Ground-space overlaps and the gap of a qubit chain with a matrix-product ground state

On an infinite chain with the states |0⟩, |1⟩, Ω has amplitudes ⋯A(s₁)A(s₂)⋯, where
A(0) = [[0,0,1], [3,0,0], [0,2,0]]
A(1) = [[3,0,0], [0,−2,0], [0,0,−2]]
In H = Σhᵢ, each h projects 4 adjacent sites on the kernel of their density matrix in Ω. Bound the bulk gap Δ.

All bounds are rounded outwards (lower ones down, upper ones up). Percentages come from the printed bounds.

The entries of A(s₁)A(s₂)A(s₃)A(s₄) give the 4-site states that occur in Ω:
(1,1): 18|0001⟩ − 12|0010⟩ − 12|0100⟩ + 18|1000⟩ + 81|1111⟩
(1,2): 8|0011⟩ + 8|0101⟩ + 8|0110⟩ − 12|1001⟩ − 12|1010⟩ + 18|1100⟩
(1,3): 6|0000⟩ − 8|0111⟩ + 12|1011⟩ − 18|1101⟩ + 27|1110⟩
(2,1): 18|0000⟩ + 81|0111⟩ − 54|1011⟩ + 36|1101⟩ − 24|1110⟩
(2,2): −12|0001⟩ − 12|0010⟩ + 18|0100⟩ − 12|1000⟩ + 16|1111⟩
(2,3): 12|0011⟩ − 18|0101⟩ + 27|0110⟩ + 12|1001⟩ − 18|1010⟩ + 12|1100⟩
(3,1): 54|0011⟩ − 36|0101⟩ + 24|0110⟩ − 36|1001⟩ + 24|1010⟩ + 24|1100⟩
(3,2): 12|0000⟩ − 16|0111⟩ − 16|1011⟩ − 16|1101⟩ − 16|1110⟩
(3,3): −12|0001⟩ + 18|0010⟩ − 12|0100⟩ − 12|1000⟩ + 16|1111⟩
They span 9 of 16 dimensions. Products of length 4 span all 3×3 matrices and 5 sites have exactly 9 zero-energy states. So on any longer stretch those differ only by their end indices, and Ω is the infinite chain's only one.

Lower bounds. Let εₘ be the least nonzero level of m consecutive terms with open ends. Terms more than 3 apart commute, so their products are ≥ 0, and ‖h‖ ≤ 1. Squaring the block and adding its translates, as Knabe did, then gives Δ ≥ (mεₘ − 3²)/(m − 3), which no length below makes positive. A semidefinite program also finds a γ for which H² − γH splits into positive m-term pieces and positive distant products, so Δ ≥ γ.
m | largest matrix | εₘ ≥ | unknowns in the program | γ | seconds
4 | 43 | 0.0666 | 532 | fails (≈ −0.15) | 0.2
5 | 86 | 0.0685 | 2420 | 0.0279 | 4
6 | 171 | 0.0692 | – | not run | 0.06
7 | 342 | 0.0699 | – | not run | 0.3
8 | 683 | 0.0680 | – | not run | 1

The transfer map E(X) = ΣA(s)XA(s)ᵀ is [[9,0,1], [9,4,0], [0,4,4]] on X₁₁,X₂₂,X₃₃ and [[−6,0,3], [6,4,0], [0,2,−6]] on X₁₂,X₂₃,X₃₁ (likewise transposed). From (x − 10)(x² − 7x + 18)(x³ + 8x² − 12x − 180)² = 0 its top eigenvalue is λ = 10, with left eigenvector L = diag(18, 2, 3) and right R = diag(2, 3, 2). The next in modulus is 6.44e^(±0.91πi), so the correlation length is 2.27.

Inner products of n-site ground states are entries of Eⁿ, here block by block:
E²: [[81,4,13], [117,16,9], [36,32,16]]; [[36,6,−36], [−12,16,18], [12,−4,36]]
E³: [[765,68,133], [1197,100,153], [612,192,100]]; [[−180,−48,324], [168,100,−144], [−96,56,−180]]
They fix δ = ‖G_XY G_YZ − G_XYZ‖, where G projects on the zero-energy states of adjacent stretches X, Y, Z. Following Fannes, Nachtergaele and Werner, cover the chain by blocks XY of m terms, s = |X| = |Z| sites apart. Each is at least εₘ(1 − G), and those projectors add up to an operator with gap at least 1 − 2δ. Averaging over the s placements gives Δ ≥ (s/m)εₘ(1 − 2δ):
4+3+4 sites: δ ≤ 0.738, no bound
4+4+4 sites: δ ≤ 0.546, no bound
5+4+5 sites: δ ≤ 0.538, no bound
5+5+5 sites: δ ≤ 0.371, Δ ≥ (5/7)·0.0699·0.258 ≥ 0.0128
6+5+6 sites: δ ≤ 0.368, Δ ≥ (6/8)·0.0680·0.264 ≥ 0.0134
Nachtergaele's martingale method instead sorts an excitation by the leftmost site Z at which it leaves the ground space. If YZ has n sites and m terms, X is infinite and δ√n < 1, then Δ ≥ εₘ(1 − δ√n)²/m:
∞+6+1 sites: δ ≤ 0.223, δ√7 ≤ 0.591, Δ ≥ 0.0666·0.409²/4 ≥ 0.00278
∞+7+1 sites: δ ≤ 0.145, δ√8 ≤ 0.411, Δ ≥ 0.0685·0.589²/5 ≥ 0.00475
∞+8+1 sites: δ ≤ 0.0854, δ√9 ≤ 0.257, Δ ≥ 0.0692·0.743²/6 ≥ 0.00636
∞+9+1 sites: δ ≤ 0.0499, δ√10 ≤ 0.158, Δ ≥ 0.0699·0.842²/7 ≥ 0.00707
∞+10+1 sites: δ ≤ 0.0303, δ√11 ≤ 0.101, Δ ≥ 0.0680·0.899²/8 ≥ 0.00686

One site has density matrix [[9,0], [0,31]]/40. A single mode Σₓe^(ikx)(Oₓ − ⟨O⟩)Ω is orthogonal to Ω, so Δ is at most its energy f/S, where f and S are the Fourier sums over all x of ⟨O₀†HOₓ⟩ and of the connected Cₓ = ⟨O₀†Oₓ⟩. Leaving out each O that repeats a bound:
O | ⟨O⟩ | C₀, C₁, C₂ | f | k | S | Δ ≤
|0⟩⟨0| | 9/40 | 279/1600, 3/64, 9/320 | 0.2473 − 0.04727 cos k − 0.09730 cos 2k − 0.01649 cos 3k | 0 | 0.3502 | 0.247
|0⟩⟨1| | 0 | 31/40, −3/50, 3/200 | 0.996 + 0.432 cos k − 0.575 cos 2k − 0.212 cos 3k | π | 0.777 | 0.259
|1⟩⟨0| | 0 | 9/40, −3/50, 3/200 | 0.2524 + 0.009393 cos k − 0.05644 cos 2k − 0.001004 cos 3k | π | 591/2600 | 0.826
Optimizing a plane wave of one tensor that replaces the A's on 1, 2, 3, 4, 5, 6 sites (9, 18, 36, 72, 144, 288 parameters, 0.8 s) gives Δ ≤ 0.0662, 0.0659, 0.0633, 0.0617, 0.0607, 0.0601 at k = π.

So 0.0279 ≤ Δ ≤ 0.0601, a width of 54% of the upper bound. Overlapping blocks reach 22% of the upper bound, and the martingale method 12%.